Glauber dynamics of the Ising ferromagnet on the anisotropic honeycomb lattice

Every site of the anisotropic honeycomb lattice (each site has 2 zigzag bonds and 1 vertical bond) has a spin + or −. A configuration's weight has a factor 5/3 per zigzag bond with equal spins and 3/2 per vertical bond with equal spins. At rate 1 each site is redrawn given the rest. Bound the generator's least nonzero decay rate Δ, for all large periodic systems whose sides are multiples of 6 cells.

All bounds and ranges are rounded outwards (lower limits down, upper ones up). The percentage width comes from the printed bounds.

Dobrushin's bound. A one-site difference between two coupled copies heals at rate 1. It spreads to a neighbour no faster than its influence, the total variation by which it changes that neighbour's law. So Δ ≥ 1 − Σ influence. Throughout, outside neighbours are treated as independent, even if shared or adjacent, which only adds cases. A site's law, as one neighbour (the partner) changes, with one row for each value of its odds:
other neighbours | odds +:− without the partner | P(+) if the partner is +, − | influence
zigzag bond:
zigzag +, vertical + | 5:2 | 25/31, 3/5 | 32/155
zigzag +, vertical − | 10:9 | 50/77, 2/5 | 96/385
zigzag −, vertical + | 9:10 | 3/5, 27/77 | 96/385
zigzag −, vertical − | 2:5 | 2/5, 6/31 | 32/155
vertical bond:
zigzag ++ | 25:9 | 25/31, 50/77 | 375/2387
zigzag +− | 1:1 | 3/5, 2/5 | 1/5
zigzag −− | 9:25 | 27/77, 6/31 | 375/2387
Here 1 − (2·96/385 + 1·1/5) gives Δ ≥ 116/385.

Pairs. Minus the generator is a sum H of projectors hₓ = 1 − (conditional average over site x), which commute unless adjacent, so H² ≥ H + Σ{h,h′} over bonds. Also {h,h′} ≥ −c(h + h′), with c the two sites' maximal correlation given the rest. The largest distinct values:
bond | their odds without each other | joint weights | c²
zigzag | 10:9, 10:9 | [[100,54], [54,81]] | 5184²/(154·135·154·135) = 9216/148225
vertical | 1:1, 1:1 | [[3,2], [2,3]] | 5²/(5·5·5·5) = 1/25
So the largest c on each bond equals the largest influence, and this gains nothing on Dobrushin.

The coefficient of h may depend on the other sites, which h leaves alone. An exact check shows {h,h′} + ah + a′h′ ≥ 0 with these a, listed by the site's odds without its partner, for partner +, −:
zigzag bond: 5:2 → 0.24, 0.2; 10:9 → 0.25, 0.25; 9:10 → 0.25, 0.25; 2:5 → 0.2, 0.24
vertical bond: 25:9 → 0.19, 0.15; 1:1 → 0.21, 0.21; 9:25 → 0.15, 0.19
Over its bonds, a site's a add up to 2·0.24 + 0.19 = 0.67 amid zigzag ++, vertical +; 2·0.25 + 0.15 = 0.65 amid zigzag ++, vertical −; 0.2 + 0.25 + 0.21 = 0.66 amid zigzag +−, vertical +; 0.25 + 0.2 + 0.21 = 0.66 amid zigzag +−, vertical −; 2·0.25 + 0.15 = 0.65 amid zigzag −−, vertical +; 2·0.24 + 0.19 = 0.67 amid zigzag −−, vertical −. The largest possible sum is 0.67, so Δ ≥ 0.33.

Clusters. A semidefinite program shares the products in H² among the bonds and the connected sets of k sites, so that each set's Σb{h,h′} + Σah is ≥ 0 for every boundary. Then Δ ≥ 1 − Σa, summed over the sets that contain a site.
k | shapes | boundary cases | Δ ≥ (each a constant) | Δ ≥ (each a depends on the neighbours) | unknowns in the latter | seconds
2 | 2 | 16 | 0.301 | 0.352 | 14 | 0.02
3 | 2 | 60 | 0.335 | 0.361 | 55 | 0.06
4 | 5 | 187 | 0.355 | 0.3638 | 132 | 1
5 | 8 | 698 | 0.359 | 0.3655 | 345 | 27
Without the positive products of non-neighbours, k = 5 gives 0.361.

Upper bound. Δ ≤ ⟨H²⟩/⟨H⟩ for any test function. Take Σεₓuₓ, with u = 1, −1 on +, − and ε of one sign. With dₓ = hₓuₓ, the ratio is 1 + 2Σ_bonds Re(ε*ε′)⟨dd′⟩/Σ_sites |ε|²⟨d²⟩. Each average lies between its extremes over all boundary conditions of a surrounding patch:
patch | ⟨d²⟩ | ⟨dd′⟩ zigzag | ⟨dd′⟩ vertical | Δ ≤
6 sites (0.01 s) | 0.818 to 0.869 | −0.201 to −0.182 | −0.158 to −0.141 | 0.419
10 sites (0.02 s) | 0.839 to 0.855 | −0.197 to −0.187 | −0.154 to −0.146 | 0.392
14 sites (0.03 s) | 0.845 to 0.852 | −0.194 to −0.191 | −0.152 to −0.149 | 0.377
20 sites (0.4 s) | 0.848 to 0.851 | −0.1931 to −0.1921 | −0.1509 to −0.1501 | 0.3722
Per cell, the last is 1 + (−4·0.1921 − 2·0.1501)/(2·0.851). So 0.3655 ≤ Δ ≤ 0.3722, a width of 1.8% of the upper bound.